H₆⁵⁺ as a stretched octahedron: a lower bound from the local energy of a combination of Slater functions

An electron moves around these fixed nuclei, with positions (x, y, z) in bohr:
  1: charge 1 at (1.7, 0, 0)
  2: charge 1 at (0, 1.7, 0)
  3: charge 1 at (−1.7, 0, 0)
  4: charge 1 at (0, −1.7, 0)
  5: charge 1 at (0, 0, 2.64)
  6: charge 1 at (0, 0, −2.64)
E is the ground-state energy. In atomic units, without the constant repulsion between the nuclei, H = −∇²/2 + V, where V is the sum over the nuclei of −(charge)/(distance from the nucleus). Write Δ for ∇².
A variational calculation with many Gaussians gives E ≈ −2.5889 (computed). The task is to prove a lower bound without a basis set.

Terms that are alike share a coefficient, and are written as sums:
  Σ is over all the nuclei
  Σ_A is over nuclei 1, 2, 3 and 4
  Σ_B is over nuclei 5 and 6
  Σ_K is over the pairs (1, 2), (1, 4), (2, 3) and (3, 4), 2.4 apart
  Σ_L is over the pairs (1, 5), (1, 6), (2, 5), (2, 6), (3, 5), (3, 6), (4, 5) and (4, 6), 3.1 apart
  Σ_M is over the pairs (1, 3) and (2, 4), 3.4 apart
  Σ_T is over the triples (1, 2, 3), (1, 4, 3), (2, 1, 4) and (2, 3, 4)
  Σ_U is over the triples (1, 2, 5), (1, 2, 6), (1, 4, 5), (1, 4, 6), (2, 3, 5), (2, 3, 6), (3, 4, 5) and (3, 4, 6)
Inside a sum, a, b and d are the electron's distances from the first, second and third nucleus. So |∇a| = 1 and Δa = 2/a, and c = ∇a·∇b is the cosine of the angle between the directions to the two nuclei. Also r² = x² + y² + z².

For a positive function P, which may have cusps but no kink across a surface, the local energy of φ = P is
  W = Hφ/φ = V − ΔP/(2P).
For any state ψ, integration by parts gives ⟨ψ|H − W|ψ⟩ = ∫|∇ψ − ψ∇φ/φ|²/2 ≥ 0, so E ≥ inf W (Barta's inequality). If P is a linear combination of fixed functions, W ≥ a given bound is one linear constraint on the coefficients for each point, so the best bound comes from linear programs, and needs no integrals. Only a few constraints are active. Adding a multiple of f to P changes W at the rate ((V − W)f − Δf/2)/P. The sum of these rates, weighted by the active constraints' Lagrange multipliers, is the rate at which the best bound starts to change, so it gives the coefficient's sign. The exception is an f that outgrows P far away, as a negative coefficient would then make P negative. Limits are for ε → 0⁺. Where W diverges, the constraint is that its leading coefficient is not negative, and the rates are those of that coefficient. The rates use the printed coefficients. Multipliers and optimized values are only computed. The multipliers add up to 1, apart from those where W diverges, and negligible ones are left out. “Proved” means that P > 0 and W ≥ the bound were verified for all configurations by interval arithmetic on boxes, with 1/r as a coordinate far away, and with each pole bounded through its coefficient. Proved bounds are rounded down, and the gaps and their percentages come from the bounds and E as printed.

Far away, W tends to −k²/2 if P falls off as exp(−kr), so the bound can only approach E if k ≤ √(−2E) ≈ 2.28. Start with equal orbitals on all the nuclei, P = Σ(exp(−2.1a)). At a nucleus, W has a pole with coefficient 2.1/P minus the charge. For one nucleus of each kind:
  nucleus 1: P ≈ 1.016, coefficient 1.067
  nucleus 5: P ≈ 1.005, coefficient 1.090
No pole is negative, and E ≥ −4.11 is proved, which leaves a gap of 1.5 to the computed E. W is lowest at (0, 0, 0), 1.7 from nuclei 1, 2, 3 and 4, which is constraint (1).

Each new term comes from a scan of simple ones, with exponents and constants sized from the variational calculation. Every candidate in turn is added, with all the coefficients roughly optimized, and is set aside if that fails or makes them very large. One of the rest is picked by how close its bound comes to the computed E, with a penalty for a long formula. The other candidates shown are sampled afterwards, favouring those that gain, but leaving out any that beat it or nearly tie. Pairs of the candidates shown are tried too, though some may be skipped. A pair is kept only if it looks clearly better than those tried that include the term picked and have no tiny coefficient. The search also tries dropping a term that it added earlier. These tries are reported only when they are adopted.

Round 1. About 90 candidates are tried for a term βf, including these:
  f = Σ_K(exp(−1.05a − 1.05b)), Δf = Σ_K((−2.1/a − 2.1/b + 2.205(1 + c)) exp(−1.05a − 1.05b)).
  f = Σ_K(exp(−3a − 3b)), Δf = Σ_K((−6/a − 6/b + 18 + 18c) exp(−3a − 3b)).
  f = Σ_U((a + b + d) exp(−0.7a − 0.7b − 0.7d)). It outgrows P far away, so β ≥ 0.
  f = Σ_A(a² exp(−2.1a)), Δf = Σ_A((6 − 12.6a + 4.41a²) exp(−2.1a)). It outgrows P far away, so β ≥ 0.
  f = Σ_L((a + b) exp(−1.05a − 1.05b)), Δf = Σ_L((2/a − 2.1(a + b)/a + 2/b − 2.1(a + b)/b − 4.2(1 + c) + 2.205(1 + c)(a + b)) exp(−1.05a − 1.05b)). It outgrows P far away, so β ≥ 0.
With all the coefficients optimized again:
  f | rate at (1) | best β | bound
  Σ_K(exp(−1.05a − 1.05b)) | 1.1 | 6.1 | −3.53
  Σ_K(exp(−3a − 3b)) | −0.0055 | −15 | −4.02
  Σ_U((a + b + d) exp(−0.7a − 0.7b − 0.7d)) | 8.4 | 1.9 | −2.84
  Σ_A(a² exp(−2.1a)) | 3.9 | 1.0 | −3.14
  Σ_L((a + b) exp(−1.05a − 1.05b)) | 3.5 | 4.7 | −3.03
Keep Σ_U((a + b + d) exp(−0.7a − 0.7b − 0.7d)), so that P = Σ(exp(−2.1a)) + β Σ_U((a + b + d) exp(−0.7a − 0.7b − 0.7d)).
With β = 2, E ≥ −2.85 is proved, which leaves a gap of 0.26.
At the optimum, the active constraint is:
  (1) (1.06, 0, 0), 0.64 from nucleus 1: multiplier 1

Round 2. About 90 candidates are tried for a term γf, including these:
  f = Σ_K(exp(−1.05a − 1.05b)/(a + b)), Δf = Σ_K((−2.1/(a(a + b)) − 2.1/(b(a + b)) + 2.205(1 + c)/(a + b) − 2/(a(a + b)²) − 2/(b(a + b)²) + 4.2(1 + c)/(a + b)² + 4(1 + c)/(a + b)³) exp(−1.05a − 1.05b)).
  f = Σ_L((a + b) exp(−1.05a − 1.05b)).
  f = Σ_K(exp(−0.42a − 1.68b) + exp(−1.68a − 0.42b)), Δf = Σ_K((−0.84/a − 3.36/b + 0.1764(17 + 8c)) exp(−0.42a − 1.68b) + (−3.36/a − 0.84/b + 0.1764(17 + 8c)) exp(−1.68a − 0.42b)).
  f = Σ_A(exp(−2.1a)), Δf = Σ_A((4.41 − 4.2/a) exp(−2.1a)).
  f = Σ_T(exp(−0.7a − 0.7b − 0.7d)).
  f = Σ_M((a − b) exp(−2.1a) + (b − a) exp(−2.1b)), Δf = Σ_M((2/a − 4.2(a − b)/a − 2/b + 4.2(c − 1) + 4.41(a − b)) exp(−2.1a) + (−2/a + 2/b − 4.2(b − a)/b + 4.2(c − 1) + 4.41(b − a)) exp(−2.1b)).
  f = Σ_B(a² exp(−3a)), Δf = Σ_B((6 − 18a + 9a²) exp(−3a)).
With all the coefficients optimized again:
  f | rate at (1) | best γ | bound
  Σ_K(exp(−1.05a − 1.05b)/(a + b)) | 0.031 | 3.3 | −2.780
  Σ_L((a + b) exp(−1.05a − 1.05b)) | −0.048 | −1.2 | −2.772
  Σ_K(exp(−0.42a − 1.68b) + exp(−1.68a − 0.42b)) | 0.13 | 1.7 | −2.771
  Σ_A(exp(−2.1a)) | 0.0077 | 2.9 | −2.836
  Σ_T(exp(−0.7a − 0.7b − 0.7d)) | 0.040 | 3.4 | −2.704
  Σ_M((a − b) exp(−2.1a) + (b − a) exp(−2.1b)) | 0.46 | 0.11 | −2.772
  Σ_B(a² exp(−3a)) | −0.0052 | −0.76 | −2.838
Keep Σ_T(exp(−0.7a − 0.7b − 0.7d)), so that P = Σ(exp(−2.1a)) + β Σ_U((a + b + d) exp(−0.7a − 0.7b − 0.7d)) + γ Σ_T(exp(−0.7a − 0.7b − 0.7d)).
With γ = 3.4 and β = 1.3, E ≥ −2.705 is proved, which leaves a gap of 0.12.
At the optimum, the active constraint is:
  (1) (1.65, 0.76, 0), 0.76 from nucleus 1: multiplier 1

Round 3. About 90 candidates are tried for a term δf, including these:
  f = Σ_A(a exp(−2.1a)), Δf = Σ_A((2/a − 8.4 + 4.41a) exp(−2.1a)).
  f = Σ_L((a² − b²) exp(−3a)), Δf = Σ_L((−18a + 6b²/a + 9a² − 9b² + 12bc) exp(−3a)).
  f = Σ_M(ab exp(−1.05a − 1.05b)), Δf = Σ_M((2a/b + 2b/a − 2.1a(2 + c) − 2.1b(2 + c) + 2c + 2.205ab(1 + c)) exp(−1.05a − 1.05b)). It outgrows P far away, so δ ≥ 0.
One more from the sample is left out, because its weighted sum of rates is unreliable.
With all the coefficients optimized again:
  f | rate at (1) | best δ | bound
  Σ_A(a exp(−2.1a)) | 0.18 | 0.55 | −2.638
  Σ_L((a² − b²) exp(−3a)) | 2.6 | 0.019 | −2.651
  Σ_M(ab exp(−1.05a − 1.05b)) | −0.000018 | no gain (meaning under about 1% of what is left to gain)
Keep Σ_A(a exp(−2.1a)), so that P = Σ(exp(−2.1a)) + β Σ_U((a + b + d) exp(−0.7a − 0.7b − 0.7d)) + γ Σ_T(exp(−0.7a − 0.7b − 0.7d)) + δ Σ_A(a exp(−2.1a)).
With δ = 0.55, γ = 5.6 and β = 1.32, E ≥ −2.639 is proved, which leaves a gap of 0.050.
At the optimum, the active constraints are:
  (1) (1.37, 0, 0.57), 0.66 from nucleus 1: multiplier 0.65
  (2) (0, 0, 1.1), 1.5 from nucleus 5: multiplier 0.35
  (3) (1.7 + ε, 0, 0), on nucleus 1: the coefficient of 1/ε in W, multiplier 0.072

Round 4. So far k = 2.1. Try other values in P = Σ(exp(−ka)) + β Σ_U((a + b + d) exp(−ka/3 − kb/3 − kd/3)) + γ Σ_T(exp(−ka/3 − kb/3 − kd/3)) + δ Σ_A(a exp(−ka)), with k/3 rounded up to two digits, optimizing the coefficients for each:
  k = 1.6: −2.767
  k = 1.8: −2.713
  k = 1.9: −2.688
  k = 2.1: −2.638
  k = 2.2: −2.710
So k stays at 2.1.

Round 5. About 90 candidates are tried for a term ηf, including these:
  f = Σ_K(exp(−2.1b)/(5 + a) + exp(−2.1a)/(5 + b)), Δf = Σ_K((−4.2/(a(5 + b)) + 4.41/(5 + b) − 2/(b(5 + b)²) + 4.2c/(5 + b)² + 2/(5 + b)³) exp(−2.1a) + (−4.2/(b(5 + a)) + 4.41/(5 + a) − 2/(a(5 + a)²) + 4.2c/(5 + a)² + 2/(5 + a)³) exp(−2.1b)).
  f = Σ_M(ab exp(−1.5a − 1.5b)), Δf = Σ_M((2a/b + 2b/a − 6a − 6b + 2c + 4.5ab − 3ac − 3bc + 4.5abc) exp(−1.5a − 1.5b)).
  f = Σ_M(exp(−2.1b)/(5 + a) + exp(−2.1a)/(5 + b)), Δf = Σ_M((−4.2/(a(5 + b)) + 4.41/(5 + b) − 2/(b(5 + b)²) + 4.2c/(5 + b)² + 2/(5 + b)³) exp(−2.1a) + (−4.2/(b(5 + a)) + 4.41/(5 + a) − 2/(a(5 + a)²) + 4.2c/(5 + a)² + 2/(5 + a)³) exp(−2.1b)).
  f = Σ_K(exp(−1.05a − 1.05b)/(a + b)).
  f = Σ_L(exp(−1.05a − 1.05b)), Δf = Σ_L((−2.1/a − 2.1/b + 2.205(1 + c)) exp(−1.05a − 1.05b)).
With all the coefficients optimized again:
  f | rates at (1), (2), (3) | weighted sum | best η | bound
  Σ_K(exp(−2.1b)/(5 + a) + exp(−2.1a)/(5 + b)) | 0.0056, −0.019, 0.14 | 0.0071 | 5.3 | −2.627
  Σ_M(ab exp(−1.5a − 1.5b)) | −0.0022, 0.0059, −0.012 | −0.00023 | no gain
  Σ_M(exp(−2.1b)/(5 + a) + exp(−2.1a)/(5 + b)) | 0.0033, −0.0081, 0.060 | 0.0036 | 12 | −2.626
  Σ_K(exp(−1.05a − 1.05b)/(a + b)) | −0.00056, −0.014, 0.014 | −0.0043 | −0.32 | −2.637
  Σ_L(exp(−1.05a − 1.05b)) | 0.0058, 0.025, −0.0048 | 0.012 | 0.37 | −2.634
Keep Σ_M(exp(−2.1b)/(5 + a) + exp(−2.1a)/(5 + b)), so that P = Σ(exp(−2.1a)) + β Σ_U((a + b + d) exp(−0.7a − 0.7b − 0.7d)) + γ Σ_T(exp(−0.7a − 0.7b − 0.7d)) + δ Σ_A(a exp(−2.1a)) + η Σ_M(exp(−2.1b)/(5 + a) + exp(−2.1a)/(5 + b)).
With η = 10, δ = 1.22, γ = 12 and β = 2.86, E ≥ −2.627 is proved, which leaves a gap of 0.038.

In all, P = Σ(exp(−2.1a)) + 2.86 Σ_U((a + b + d) exp(−0.7a − 0.7b − 0.7d)) + 12 Σ_T(exp(−0.7a − 0.7b − 0.7d)) + 1.22 Σ_A(a exp(−2.1a)) + 10 Σ_M(exp(−2.1b)/(5 + a) + exp(−2.1a)/(5 + b))
gives E ≥ −2.627. The gap is 1.5% of the binding energy, −E.